The low levels of Li₇H₈²⁸⁺ as a centred octahedron with a larger concentric cube

Nucleus 1 (charge 3) is at the origin; nuclei 2–7 (charge 3) are 0.96 from the origin along ±x, ±y and ±z; nuclei 8–15 (charge 1) are 1.44 from the origin along (±1,±1,±1). They are held fixed. An electron in ℝ³, at distances r₁, …, r₁₅ from them, has H = −½Δ − 3/r₁ − … − 3/r₇ − 1/r₈ − … − 1/r₁₅ in atomic units. Which levels lie below −17.405, and in what order?

Bounds are rounded outwards (lower ones down, upper ones up). Gaps come from the printed bounds.

The point group Oh makes the sites within {2–7} and {8–15} equivalent. Its 10 symmetry sectors are named here by a function that belongs to each, about the centroid, (s) being the invariant one; (x²−y²) is 2-fold, and (x,y,z) and (xy) are 3-fold. The second level of (s) is called 2(s). One s orbital on each of the 15 sites spans 3×(s), 2×(x,y,z), (xy), (x²−y²) and (xyz).

The table gives the distances Rᵢⱼ and, from their unrounded values, the potential of the other charges Zⱼ and ⟨H⟩ (rounded up) in each nucleus's own 1s orbital.
site | to 1 | to 2–7 | to 8–15 | Σ Zⱼ/Rᵢⱼ | 1s energy
1 | – | 0.96 (×6) | 1.44 (×8) | 24.3 | −28.5
2 | 0.96 | 1.36 (×4), 1.92 | 1.18 (×4), 2.14 (×4) | 18.8 | −23.2
8 | 1.44 | 1.18 (×3), 2.14 (×3) | 1.66 (×3), 2.35 (×3), 2.88 | 17.3 | −15.5

By Birman–Schwinger, the levels below −(5.9)²/2 are as many as the eigenvalues above 5.9 of Σ ZᵢPᵢₙ/n, where Zᵢ is site i's charge and Pᵢₙ projects on its shell n of Sturmians (hydrogen orbitals with exponent 5.9) in the inner product of −½Δ + 17.405. Past shell N, replacing 1/n by 0 can only lower that count, and by 1/(N+1) only raise it. The larger count is finite once 29/(N+1) < 5.9, from N = 4 on. Interval arithmetic gives these numbers of levels in each sector, and of states in all:
N | (s) | (x,y,z) | (xy) | (x²−y²) | others | states | time
2 | ≥0 | ≥0 | ≥0 | ≥0 | ≥0 | ≥0 | 9 ms
3 | ≥0 | ≥0 | ≥0 | ≥0 | ≥0 | ≥0 | 10 ms
4 | 1–15 | 0–23 | 0–16 | 0–14 | 0–32 | 1–233 | 40 ms
6 | 2–4 | 1–3 | 0–1 | 1 | 0 | 7–18 | 70 ms
8 | 2 | 1–2 | 1 | 1 | 0 | 10–13 | 0.2 s
12 | 2 | 2 | 1 | 1 | 0 | 13 | 1.2 s
So exactly 13 states, not counting spin, lie below −17.405.

Moving the exponent from 5.9 until a count changes encloses each level E.
level | N=4 (0.2 s) | N=8 (0.3 s) | N=14 (4.2 s) | functions | last gap/(−E)
1(s) | [−34.6, −20.3] | [−28.99, −28.36] | [−28.822, −28.744] | 455 | 0.3%
2(s) | [−33.7, −11.9] | [−23.2, −21.1] | [−22.64, −22.44] | 455 | 0.9%
1(x,y,z) | [−33.8, −15.1] | [−24.6, −23.4] | [−24.24, −24.12] | 1080 | 0.5%
2(x,y,z) | [−26.0, −7.7] | [−19.1, −16.5] | [−18.51, −18.31] | 1080 | 1%
1(xy) | [−24.1, −10.1] | [−19.31, −18.52] | [−19.2554, −19.2464] | 1004 | 0.05%
1(x²−y²) | [−33.8, −12.0] | [−23.2, −20.9] | [−22.55, −22.32] | 697 | 1%
Of 13 pairs of levels in different sectors, these columns order 0, 11 and 12. N = 14 proves 1(s) < 1(x,y,z) < (2(s), 1(x²−y²), overlapping) < 1(xy) < 2(x,y,z).

The first excitation, to 1(x,y,z), costs between 4.50 and 4.71.

With all lengths times 0.5, N = 14 gives 1(s) in [−51.301, −51.269], 1(x,y,z) in [−40.565, −40.523], 2(s) in [−33.450, −33.399], 1(x²−y²) in [−33.419, −33.326], 1(xy) in [−29.9556, −29.9480] and 2(x,y,z) in [−24.938, −24.910]. These enclosures don't show that any pair changes order.